A moment hierarchy for spins 1 and 2 on a dodecagonal bipyramid

Sites 1…12 have spin s = 1; sites 13, 14 have spin s = 2. H = Σ J Sᵢ·Sⱼ over 36 bonds:
J = 3 on 1–13, 1–14, 2–13, 2–14, 3–13, 3–14, 4–13, 4–14, 5–13, 5–14, 6–13, 6–14, 7–13, 7–14, 8–13, 8–14, 9–13, 9–14, 10–13, 10–14, 11–13, 11–14, 12–13, 12–14
J = 1 on 1–2, 1–12, 2–3, 3–4, 4–5, 5–6, 6–7, 7–8, 8–9, 9–10, 10–11, 11–12
It has 1.3×10⁷ states and 48 site symmetries. Enclose its ground-state energy E₀.

Bounds are rounded outwards (lower ones down, upper ones up). Gaps and percentages come from the printed bounds.

Luttinger–Tisza. As a matrix, J + diag(μ) ⪰ 0 for μ = 8.4 on {1…12} and 20.79 on {13,14}. Then H + ½Σ μSᵢ² is a sum of squares, and E₀ ≥ −½Σ μ s(s+1) = −½(12×8.4×2 + 2×20.79×6) ≥ −225.54. With s² instead, unentangled states have ⟨H⟩ ≥ −133.56.

Or split H into solvable pieces and their symmetry images, and add up the minima. S(A) sums the spins on the sites A:
  2 S(13,14)·S(1…12) ≥ −2×4×(12 + 1) = −104
  0.25 S(1,2,13)² ≥ 0 [24 images]
Pairs in several pieces get their full J: 2×0.5 = 1 on 1–2; 2 + 2×0.5 = 3 on 1–13 (and pairs equivalent by symmetry). Subtract the squares' s(s+1) terms, 6×6 + 12×2 = 60. So E₀ ≥ −104 − 60 = −164. Luttinger–Tisza's optimum would make 2 S(13,14)·S(1…12) ≈ −166, below its minimum.

From above, couple spins of sizes a and b to c (a ⊗ b → c), step by step. In a coupled state Sᵢ acts as gᵢS(A) (projection theorem), with g = 1 at first. Joining A to B adds the energy K times the product S(A)·S(B), where K = Σ J gᵢgⱼ over the bonds between them:
  Align S(1…12) to 12: g = 1/12, inner bonds 12×1×1 = 12.
  Align S(13,14) to 4: g = 1/2.
  S(1…12) with S(13,14), 12 ⊗ 4 → 8: product (72 − 156 − 20)/2 = −52, K = 24×3×(1/12)×(1/2) = 3, energy −156.
So E₀ ≤ 12 − 156 = −144, with S = 8.

Matrix-product states of spin 8 keeping 10 and 9 multiplets (0.8 s) certify E₀ ≤ −143.9999 and −143.9999. From below, minimize ⟨H⟩ over moments that obey ⟨O†O⟩ ≥ 0 for O in a growing span of operators, and two commutator conditions that any ground state meets. Quadratics are Sᵢ·Sⱼ, Sᵢ×Sⱼ and the symmetric traceless tensors SᵢᵃSⱼᵇ (also with i = j). Gaps are relative to the best trial energy, −144.00:
  the identity and the 14 spins, which is Luttinger–Tisza with the best μ (8 moments, <0.1 s): E₀ ≥ −225.42, gap 57%
  + quadratics on the 36 bonds (77 moments, 0.2 s): E₀ ≥ −146.22, gap 1.5%
  + quadratics on all 91 pairs (186 moments, 0.3 s): E₀ ≥ −144.0001, gap <0.001%
  + ⟨[H, Sᵢ·Sⱼ×Sₖ]⟩ = 0 (186 moments, 0.2 s): no gain at this precision
  + ⟨[O†, [H, O]]⟩ ≥ 0 (186 moments, 1 s): no gain at this precision
  + Sᵢ(Sⱼ·Sₖ) and Sᵢ·Sⱼ×Sₖ on connected sites (1385 moments, 10 s): no gain at this precision
So −10.28573 ≤ E₀/14 ≤ −10.28571. Entanglement gains at least −133.56 + 144 = 10.44, and the enclosure's width, 0.0001, is <0.001% of that.

The quadratics gain 81.4199 in reaching −144.0001. That bound falls to −148.32 (5% of the gain lost) without Sᵢ·Sⱼ, falls to −181.63 (46% of the gain lost) without Sᵢ×Sⱼ and barely changes without the tensors.

Uncertified mean ⟨Sᵢ·Sⱼ⟩ in the last relaxation (trial state in brackets), for 90 of the 91 pairs:
  distance 1: 1.00 (1.00) on 12 pairs like 1–2, −2.17 (−2.17) on 24 pairs like 1–13
  distance 2: 1.00 (1.00) on 12 pairs like 1–3, 1.00 (1.00) on 12 pairs like 1–4, 1.00 (1.00) on 12 pairs like 1–5, 1.00 (1.00) on 12 pairs like 1–6, 1.00 (1.00) on 6 pairs like 1–7
The pieces' gap of 14% arises as the trial state's unrounded correlations give 0.25 S(1,2,13)² ≈ 0.83 against 0. Any other piece is within 0.01 of its minimum.

With ⟨H⟩ at most the trial energy, quadratics and commutators certify that in any ground state ⟨Sᵢ·Sⱼ⟩, averaged over the 12 pairs like 1–2, is in [0.99, 1], out of [−2, 1]. Likewise 71.9 ≤ S(S+1) ≤ 72.1, so the total spin is 8.